Lower bounds from smaller clusters, for t d K⁻ π⁻

Four point charges move in continuous three-dimensional space, with H = Σ pᵢ²/2mᵢ + Σᵢ<ⱼ qᵢqⱼ/rᵢⱼ and ħ = 1. Particles 1 to 4 are t, d, K⁻, π⁻, with charges +1, +1, −1, −1 and masses 26.58, 17.75, 4.672, 1.321 in muon masses, so that energies are in muonic hartree. Only Coulomb forces act, and nothing decays. E is the bottom of the spectrum, at zero total momentum. Labels such as 13 name groups of particles. Bound E by splitting H.

Bounds are rounded outwards (lower ones down, upper ones up), with the hydrogen molecules' inverse masses and each ν in the sums over pairs rounded down. Gaps, and percentages of them, come from the printed numbers.

If H is split into pieces, E is at least the sum of their ground energies. An attraction −g/r with kinetic energy νk²/2, where the momentum k is conjugate to the separation, has the ground energy −g²/(2ν). An isolated pair has ν = 1/mᵢ + 1/mⱼ:
attracting pairs | g | ν | energy alone
13 | 1 | 1/26.58 + 1/4.672 | −1.987
14 | 1 | 1/26.58 + 1/1.321 | −0.6292
23 | 1 | 1/17.75 + 1/4.672 | −1.849
24 | 1 | 1/17.75 + 1/1.321 | −0.6147

Drop the repulsions (12, 34) and divide each particle's kinetic energy equally among its attractions. Rounded down, the pairs get ν₁₃ = 0.1258; ν₁₄ = 0.3973; ν₂₃ = 0.1351; ν₂₄ = 0.4066, so E ≥ −½[1/0.1258 + 1/0.3973 + 1/0.1351 + 1/0.4066] ≥ −10.1638. Better, particle 1 gives all to 13; 2 gives all to 23; 3 gives 0.54 to 13 and 0.46 to 23; 4 gives 0.5 to 14 and 0.5 to 24. Then ν₁₃ = 0.1532; ν₁₄ = ν₂₄ = 0.3785; ν₂₃ = 0.1547, and E ≥ −½[1/0.1532 + 2 × 1/0.3785 + 1/0.1547] ≥ −9.1378.

At zero total momentum p₁ can be eliminated, and any combination Σcₙpₙ with cⱼ − cᵢ = 1 (and c₁ = 0) is conjugate to the separation of i and j. A semidefinite program picks
k₁₃ = 0.435p₂ + p₃ + 0.25p₄, ν₁₃ = 0.1955
k₁₄ = 0.092p₂ + 0.052p₃ + p₄, ν₁₄ = 0.429
k₂₃ = −0.486p₂ + 0.514p₃ − 0.179p₄, ν₂₃ = 0.205
k₂₄ = −0.106p₂ − 0.038p₃ + 0.894p₄, ν₂₄ = 0.433
To three decimals, Σνk² is 0.094p₂² + 0.251p₃² + 0.794p₄² + 0.075p₂·p₃ + 0.075p₂·p₄ + 0.075p₃·p₄, and twice the kinetic energy is 0.094p₂² + 0.252p₃² + 0.795p₄² + 0.075p₂·p₃ + 0.075p₂·p₄ + 0.075p₃·p₄. Unrounded, the latter minus the former is positive semidefinite. So E ≥ −½[1/0.1955 + 1/0.429 + 1/0.205 + 1/0.433] ≥ −7.3169.

A triple can also keep part of a repulsion. Each takes a positive part of the kinetic form, which fixes its three ν (rounded here, with their shares of the isolated values; the rest of each is spent in triples that lack that pair). Its energy is at least inf (hφ)/φ for its Hamiltonian h and any φ > 0 (Barta). Here log φ is a polynomial of 255 terms in compactified distances, and Bernstein expansions verify the infimum. With optimized shares:
134: potential −0.32/r₁₃ − 0.63/r₁₄ + 0.53/r₃₄, with ν₁₃ = 0.07610 (30%), ν₁₄ = 0.27873 (35%), ν₃₄ = 0.16558 (17%). Its pair 14 alone would have −0.7120, and the triple is above −0.71701.
234: potential −0.29/r₂₃ − 0.61/r₂₄ + 0.47/r₃₄, with ν₂₃ = 0.07573 (28%), ν₂₄ = 0.29802 (37%), ν₃₄ = 0.15841 (16%). Its pair 24 alone would have −0.6243, and the triple is above −0.62840.
123: potential −0.68/r₁₃ − 0.71/r₂₃ + 0.83/r₁₂, with ν₁₃ = 0.1702 (68%), ν₂₃ = 0.1856 (69%), ν₁₂ = 0.0058 (6.2%). Its pair 13 alone would have −1.358, and the triple is above −1.36606.
124: potential −0.37/r₁₄ − 0.39/r₂₄ + 0.17/r₁₂, with ν₁₄ = 0.3540 (45%), ν₂₄ = 0.3593 (44%), ν₁₂ < 0.0001. Its pair 24 alone would have −0.2117, and the triple is above −0.40770.
So E ≥ −0.71701 − 0.62840 − 1.36606 − 0.40770 ≥ −3.1192.

Alternatively, keep all six forces. At each distance R of its nuclei, a hydrogen molecule's electrons lie above the clamped curve W(R), which includes 1/R and is bounded below separately. Let −ε(s) be the resulting lower bound on the nuclear motion sk²/2 + W, so that ε(0) = 1.1746. Let 3 and 4 play the molecule's electrons, with an inverse mass of at least a = 0.214, and keep only the relative motion of 1 and 2, whose inverse masses, rounded down, add up to ν = 0.09395. Scaling gives s = ν/a ≥ 0.43, and E ≥ −ε/a = −1.0259/0.214 ≥ −4.7940. Better, give a share θ of the whole potential to this molecule, with a = 0.214, and the rest to a second, of opposite charges, in which 1 and 2 play the electrons, with inverse mass b = 0.03762. What is left lets the nuclei vibrate with s = (0.09395 − 2b)/a ≥ 0.087 and (0.971 − 2a)/b ≥ 14. So E ≥ −1.0943θ²/a − 1.0118(1 − θ)²/b, whose maximum, near θ = 0.840, is at least −4.2967. The value ε = 1.0118 isn't set by the well, but is all that is proved about W beyond R = 170.

From above, 200 correlated Gaussians give E ≤ −2.7152, in ball arithmetic. Relative to that energy:
pieces | E ≥ | gap | seconds
pairs, equal shares | −10.1638 | 274% | –
pairs, tuned shares | −9.1378 | 237% | –
pairs, mixed momenta | −7.3169 | 169% | 0.06
triples | −3.1192 | 15% | 120
one hydrogen molecule | −4.7940 | 77% | –
two hydrogen molecules | −4.2967 | 58% | –
Thus −3.1192 ≤ E ≤ −2.7152, from the row for triples. Triples close 91% of the gap that pairs leave.

The rest is uncertified. The triples' own trial energies add up to −3.0915, so up to about 6.9% of their gap comes from bounding them, and the rest from the splitting. With the repulsions dropped, the best triples would give about −7.05. In the Gaussian state the repulsion is 1.45 (12) and 0.963 (34), or 52% of the pairs' gap of 4.6017. Each triple's mean in that state exceeds its bound. The last column is the loss, relative to |E|, of the best splitting without that triple and its copies.
triple | mean | excess, over all copies | loss without it
134 | −0.58818 | 0.12883 | 15%
234 | −0.49253 | 0.13587 | 14%
123 | −1.30906 | 0.05700 | 74%
124 | −0.32544 | 0.08226 | 8.1%

The relaxations' optimal ⟨1/r⟩, beside the Gaussian state's:
pairs | coupling | pairs' optimum | triples' optimum | Gaussians
12 | +1 | dropped | 1.1 | 1.45
13 | −1 | 5.12 | 2.8 | 3.17
14 | −1 | 2.33 | 1.3 | 1.09
23 | −1 | 4.88 | 2.4 | 2.42
24 | −1 | 2.31 | 1.3 | 1.16
34 | +1 | dropped | 0.49 | 0.963